The first electron miniband of a CdTe/CdMgTe superlattice with eight layers in 20 nm

At zero in-plane momentum, an electron's envelope u(z) has H = −(d/dz) p (d/dz) + V, with p = (38.1/m) meV nm² for a relative mass m. These model layers repeat without end:

layer | material | d (nm) | V (meV) | m
1 | Cd0.7Mg0.3Te | 1 | 360 | 0.12
2 | CdTe | 4 | 0 | 0.1
3 | Cd0.7Mg0.3Te | 1 | 360 | 0.12
4 | CdTe | 4 | 0 | 0.1
5 | Cd0.7Mg0.3Te | 2 | 360 | 0.12
6 | CdTe | 3.5 | 0 | 0.1
7 | Cd0.7Mg0.3Te | 0.5 | 360 | 0.12
8 | CdTe | 4 | 0 | 0.1

Enclose miniband 1 for all Bloch vectors, in meV.

All bounds are rounded outwards (lower ones down, upper ones up). Widths, gaps and percentages come from the printed bounds.

A free (Neumann) cut lets u jump, so it can only lower the levels. A hard (Dirichlet) one forces u = 0, and can only raise them. Neither leaves any dependence on the Bloch vector. Cutting all eight interfaces leaves boxes with levels V + p(jπ/d)², from j = 0 if free and j = 1 if hard. Here p ≈ 317.50, 381.00, 317.50, 381.00, 317.50, 381.00, 317.50, 381.00 and pπ²/d² ≈ 3133.6, 235.02, 3133.6, 235.02, 783.40, 306.96, 12534, 235.02. Rounded outwards, the free levels start 0, 0 and the hard ones 236, 236.

Cutting through the middles of layers 1, 3, 5 and 7 leaves four wells.

between layers | lowest free levels ≥ | lowest hard levels ≤
1 and 3 | 56.0 | 145.0
3 and 5 | 66.3 | 127.4, 510.3
5 and 7 | 62.6 | 171.8
7 and 1 | 44.8, 267.7 | 160.6

Sorted, these put miniband 1 in [44.8, 127.4] and miniband 2 above 56.0, which doesn't separate them.

Each level is certified by a count. A layer's solution with end values u and w gives ⟨H − E⟩ = a(u² + w²) − 2buw, where q = √(|E − V|/p), a = pq cot qd and b = pq/sin qd (hyperbolic if E < V). Adding these forms gives an exact Schur complement, a cyclic matrix in which neighbouring interfaces couple by −b (the last by +b if u is antiperiodic). So the levels below E number Σ ⌊qd/π⌋, over layers with E > V, plus that matrix's negative pivots (Wittrick–Williams).

By Floquet theory the bottom of miniband 1 is the first periodic level. At E = 54.9, with p and q unrounded in the later columns:

layer | E − V | q | qd | a | b
1 | −305.1 | 0.9803 | 0.980 | 413.23 | 271.82
2 | 54.9 | 0.3796 | 1.518 | 7.59 | 144.83
3 | −305.1 | 0.9803 | 0.980 | 413.23 | 271.82
4 | 54.9 | 0.3796 | 1.518 | 7.59 | 144.83
5 | −305.1 | 0.9803 | 1.961 | 323.82 | 89.40
6 | 54.9 | 0.3796 | 1.329 | 35.73 | 148.98
7 | −305.1 | 0.9803 | 0.490 | 685.05 | 610.27
8 | 54.9 | 0.3796 | 1.518 | 7.59 | 144.83

From the interface before layer 1, the diagonal is 420.82, 420.82, 420.82, 420.82, 331.41, 359.55, 720.78, 692.64 and the corner entry −144.83. These rounded entries have pivots 421, 245, 335, 200, 227, 324, 652, 0.95, of the same signs as the exact ones, so the count is 0 + 0 = 0 and the bottom is above 54.9.

The top of miniband 1 is the first antiperiodic level. At E = 57.2:

layer | E − V | q | qd | a | b
1 | −302.8 | 0.9766 | 0.977 | 412.548 | 272.134
2 | 57.2 | 0.3875 | 1.550 | 3.090 | 147.658
3 | −302.8 | 0.9766 | 0.977 | 412.548 | 272.134
4 | 57.2 | 0.3875 | 1.550 | 3.090 | 147.658
5 | −302.8 | 0.9766 | 1.953 | 322.793 | 89.756
6 | 57.2 | 0.3875 | 1.356 | 32.185 | 151.093
7 | −302.8 | 0.9766 | 0.488 | 684.682 | 610.451
8 | 57.2 | 0.3875 | 1.550 | 3.090 | 147.658

From the interface before layer 1, the diagonal is 415.638, 415.638, 415.638, 415.638, 325.883, 354.978, 716.867, 687.772 and the corner entry 147.658. These rounded entries have pivots 416, 237, 324, 187, 209, 316, 645, −0.015, of the same signs as the exact ones, so the count is 0 + 1 = 1 and the top is below 57.2.

Bisecting on the same count gives the levels for each choice of cut:

cut at | bottom ≥ | top ≤ | excess over the last row's width | time
every interface | 0 | 236 | 1.0×10⁴% | –
every barrier | 44.8 | 127.4 | 3604% | 0.3 s
middle of layer 1 only | 52.8 | 68.6 | 609% | 0.1 s on average
middle of layer 2 only | 53.56 | 61.76 | 268% | –
middle of layer 3 only | 53.97 | 58.84 | 118% | –
middle of layer 4 only | 54.23 | 57.54 | 48% | –
middle of layer 5 only | 54.65 | 57.71 | 37% | –
middle of layer 6 only | 47.3 | 64.0 | 649% | –
middle of layer 7 only | 50.8 | 67.6 | 653% | –
middle of layer 8 only | 51.0 | 70.6 | 779% | –
no cut | 54.97 | 57.20 | – | 0.1 s

The free cut in layer 7 loses about 4.2 at the bottom. Adding γu² just after it and subtracting γu² just before it changes nothing in the uncut crystal, but makes the bound 53.36 at γ = 18, 54.97 at γ = 37 and 44.56 at γ = 73 meV nm. These γ are chosen from the uncut crystal's edge state, as about half, once and twice its p(du/dz)/u ≈ 36.7 there.

With no cut, the bottom is also at most 54.98 and the top at least 57.19, so the width lies in [2.21, 2.23]. Miniband 2 starts in [71.82, 71.83], so the gap above lies in [14.62, 14.64].